Sums of squares for the gap of a qubit chain with a matrix-product ground state

On an infinite chain with the states |0⟩, |1⟩, Ω has amplitudes ⋯A(s₁)A(s₂)⋯, where
A(0) = [[1,2], [−2,−1]]
A(1) = [[0,2], [0,2]]
In H = Σhᵢ, each h projects 3 adjacent sites on the kernel of their density matrix in Ω. Bound the bulk gap Δ.

All bounds are rounded outwards (lower ones down, upper ones up). The percentage width comes from the printed bounds, as does the percentage after “at least”, which is rounded down.

The entries of A(s₁)A(s₂)A(s₃) give the 3-site states that occur in Ω:
(1,1): −3|000⟩ − 12|010⟩ − 8|110⟩
(1,2): −6|000⟩ − 6|001⟩ − 6|010⟩ + 12|011⟩ − 6|100⟩ − 12|101⟩ − 4|110⟩ + 8|111⟩
(2,1): 6|000⟩ + 12|010⟩ − 8|110⟩
(2,2): 3|000⟩ − 6|001⟩ + 6|010⟩ − 12|011⟩ − 6|100⟩ − 12|101⟩ − 4|110⟩ + 8|111⟩
They span 4 of 8 dimensions. Products of length 2 span all 2×2 matrices and 3 sites have exactly 4 zero-energy states. So on any longer stretch those differ only by their end indices, and Ω is the infinite chain's only one. The range of h is the orthogonal complement, spanned by these vectors:
|001⟩ − |100⟩
|001⟩ + |100⟩ − |101⟩
|001⟩ + |100⟩ + |101⟩ + 3|111⟩
16|000⟩ − |001⟩ − 6|010⟩ + 3|011⟩ − |100⟩ − 2|101⟩ + 3|110⟩

The transfer map E(X) = ΣA(s)XA(s)ᵀ is [[1,2,2,8], [−2,−1,−4,2], [−2,−4,−1,2], [4,2,2,5]] on X₁₁,X₁₂,X₂₁,X₂₂. From (x + 5)(x + 3)(x − 3)(x − 9) = 0 its top eigenvalue is λ = 9, with left eigenvector L = [[2,1], [1,5]] and right R = diag(1, 1). The next in modulus is −5, so the correlation length is 1.70.

One site has density matrix [[3,0], [0,4]]/7. A single mode Σₓe^(ikx)(Oₓ − ⟨O⟩)Ω is orthogonal to Ω, so Δ is at most its energy f/S, where f and S are the Fourier sums over all x of ⟨O₀†HOₓ⟩ and of the connected Cₓ = ⟨O₀†Oₓ⟩. Leaving out each O that repeats a bound:
O | ⟨O⟩ | C₀, C₁, C₂ | f | k | S | Δ ≤
|0⟩⟨0| | 3/7 | 12/49, −32/441, 160/3969 | 0.2515 + 0.07182 cos k − 0.01212 cos 2k | π | 4/7 | 0.294
|0⟩⟨1| | 0 | 4/7, 4/63, 52/567 | 0.988 + 0.479 cos k − 0.0485 cos 2k | π | 6/7 | 0.538
|1⟩⟨0| | 0 | 3/7, 4/63, 52/567 | 0.6136 + 0.4100 cos k + 0.1290 cos 2k | π | 5/7 | 0.466
Optimizing a plane wave of one tensor B that replaces the A's on 1, 2, 3, 4, 5, 6 sites (4, 8, 16, 32, 64, 128 parameters, 0.05 s) gives Δ ≤ 0.1414, 0.13978, 0.13962, 0.13961, 0.13961, 0.13961 at k = π.

Lower bounds. Let εₘ be the least nonzero level of m consecutive terms with open ends. Terms more than 2 apart commute, so their products are ≥ 0, and ‖h‖ ≤ 1. Squaring the block and adding its translates, as Knabe did, then gives Δ ≥ (mεₘ − 2²)/(m − 2), which no length below makes positive. More flexibly, a semidefinite program makes Σᵢⱼhᵢhⱼ/(m − |i − j|) − γΣhᵢ/m + Y⊗1 − 1⊗Y ≥ 0 on the block, where Y acts on the excited states of m − 1 terms, within each class of strings that they connect. Over all translates Y cancels and only distant products are missing, so H² ≥ γH and Δ ≥ γ.
m | largest matrix | εₘ ≥ | unknowns in Y | γ | seconds
3 | 32 | 0.3181 | 78 | 0.123 | 0.02
4 | 64 | 0.2553 | 406 | 0.1384 | 0.08
5 | 128 | 0.2282 | 1830 | 0.13946 | 1
6 | 256 | 0.2055 | – | not run | 0.03
7 | 512 | 0.1923 | – | not run | 0.1

What mattered at m = 5. Each version of that inequality is limited by a worst block state (uncertified), whose products at distance 0, 1, … add up to about the best γ, in units of its energy. With Y = 0 it has 15, 20, 30, 20, 15% of its energy on successive terms, whereas Y forces equal shares.
version | products by distance | γ
Y = 0 | 1.000, −0.676, −0.382, 0.007, 0.001 | none
no products beyond distance 2 | 1.000, −0.583, −0.288 | 0.129
full | 1.000, −0.577, −0.290, 0.007, 0.001 | 0.13946

So 0.13946 ≤ Δ ≤ 0.13961, a width of 0.11% of the upper bound. The level ε₇ exceeds Δ by at least 37%. A ring of 14 sites has gap 0.13961 (uncertified).